Freezing one spin at a time: a lower bound for the dianion of biphenylene in the Hubbard model

The neutral parent is C₁₂H₈, with the SMILES C1=CC=C2C(=C1)C1=CC=CC=C21. Its 12 carbons, numbered in that order, have one π orbital each, and the 14 bonds are 1–2–3–4–5–6, 7–8–9–10–11–12, 1–6, 4–12, 5–7 and 7–12. The Hamiltonian is H = −t Σ hᵢⱼ + U Σ nᵢ↑nᵢ↓, where hᵢⱼ = Σσ (c†ᵢσ cⱼσ + h.c.) hops along a bond. Here t = 1 and U = 4, so energies are in units of t.

We bound E₀, the lowest energy of this finite lattice model with 14 π electrons, from below using only 12×12 matrices.

Bounds are rounded outwards (lower ones down, upper ones up), unless marked “about”. Gaps and percentages come from the printed numbers.

The Hückel levels are ±2.5321, ±1.8019, ±1.3473, ±1.2470, ±0.8794 and ±0.4450, so 14 free electrons close a shell below a gap of 0.4344. Minimizing the one-body part and the interaction separately gives about −7.62. From above, the best determinant found, which breaks spin symmetry with |n↑ − n↓| up to 0.71, gives −0.032 and a Lanczos vector of spin 0 over 627,264 determinants gives E₀ ≤ −1.863, a correlation energy of 1.831.

Every multiplet has a state with seven electrons of each spin. Write H = H↑ + H↓, where H↑ has the up spins' one-body terms and half of the interaction. The down electrons don't move in H↑ (a Falicov–Kimball model), so its minimum is found by freezing them on seven atoms, raising those by 2, and filling the lowest seven levels. H↓ has the same minimum. There are 792 patterns, in 198 symmetry classes, and all were bounded in interval arithmetic in 0.02 s. These are the lowest eight and the highest two. A bond is cut if just one of its ends holds a frozen electron.

frozen on | equivalent patterns | bonds cut | moving electrons there | energy ≥
{1, 2, 3, 4, 5, 8, 11} | 4 | 8 | 2.74 | −1.2773
{1, 3, 4, 5, 6, 8, 11} | 4 | 8 | 2.75 | −1.2678
{1, 2, 3, 4, 6, 7, 10} | 4 | 8 | 2.68 | −1.2479
{1, 2, 4, 5, 6, 8, 10} | 4 | 8 | 2.74 | −1.2446
{1, 2, 4, 5, 6, 7, 10} | 4 | 7 | 2.67 | −1.2404
{2, 3, 4, 5, 6, 7, 10} | 4 | 7 | 2.67 | −1.2383
{2, 3, 4, 5, 6, 8, 10} | 4 | 8 | 2.74 | −1.2330
{1, 2, 3, 4, 6, 8, 11} | 4 | 7 | 2.77 | −1.2305
{1, 3, 4, 5, 6, 7, 8} | 4 | 5 | 3.13 | −0.6897
{1, 2, 3, 5, 6, 7, 8} | 4 | 4 | 2.63 | −0.6714

With {1, 2, 3, 4, 5, 8, 11} frozen, the filled levels are −1.816, −1.199, −0.725, −0.137, 0.508, 0.910 and 1.181, and the next is 2.452. Before rounding, the filled levels add up to the table's first energy, so E₀ ≥ 2×(−1.2773) = −2.5546. That closes 88% of the distance from −7.62 to the upper bound and leaves 38% of the correlation energy.

Nothing yet makes the frozen and the moving electrons share one density, as the two spins do at Sᶻ = 0 in any multiplet. Adding Σ wᵢ(nᵢ↑ − nᵢ↓) to H↑ and subtracting it from H↓ leaves H unchanged, and keeps the halves mirror images. A moving electron now pays wᵢ and a frozen one −wᵢ. The table gives mean densities per spin and atom for the pattern above, each rounded on its own, and tuned values of w, with w₁ = 0.

equivalent atoms | frozen | moving | trial state | w
1, 2, 9, 10 | 1/2 | 0.66 | 0.57 | 0
3, 6, 8, 11 | 3/4 | 0.43 | 0.56 | −0.02
4, 5, 7, 12 | 1/2 | 0.65 | 0.62 | −0.01

lowest patterns now | bonds cut | filled levels' sum ≥ | Σw over the pattern | energy ≥
{1, 2, 4, 5, 6, 7, 10} | 7 | −1.3199 | −0.05 | −1.2699
{1, 2, 3, 4, 6, 7, 10} | 8 | −1.3240 | −0.06 | −1.2640
{1, 2, 4, 5, 6, 8, 10} | 8 | −1.3182 | −0.06 | −1.2582
{1, 2, 3, 4, 5, 8, 11} | 8 | −1.3382 | −0.08 | −1.2582
{2, 3, 4, 5, 6, 7, 10} | 7 | −1.3115 | −0.07 | −1.2415
{1, 2, 4, 6, 7, 8, 10} | 10 | −1.3011 | −0.06 | −1.2411

So E₀ ≥ 2×(−1.2699) = −2.5398, and the gap shrinks by 2%, to 37% of the correlation energy. For other U and electron numbers N the same steps give:

U | N | a lowest pattern at w = 0 | bonds cut | E₀ ≥ | with tuned w | E₀ ≤ (determinant)
−4 | 14 | {1, 3, 4, 6, 7, 9, 11} | 12 | −36.057 | −36.037 | −33.602
0.5 | 14 | {1, 2, 3, 6, 8, 9, 11} | 6 | −13.716 | −13.634 | −13.562
2 | 14 | {1, 3, 4, 5, 6, 8, 11} | 8 | −8.462 | −8.401 | −7.414
8 | 14 | {2, 3, 4, 5, 6, 7, 10} | 7 | 7.255 | 7.331 | 10.571
16 | 14 | {1, 2, 3, 4, 5, 7, 12} | 4 | 24.035 | 24.511 | 27.474
4 | 12 | {2, 4, 6, 7, 9, 11} | 14 | −8.972 | −8.972 | −6.370
4 | 16 | {1, 2, 3, 4, 5, 6, 9, 10} | 4 | 4.526 | 4.548 | 6.960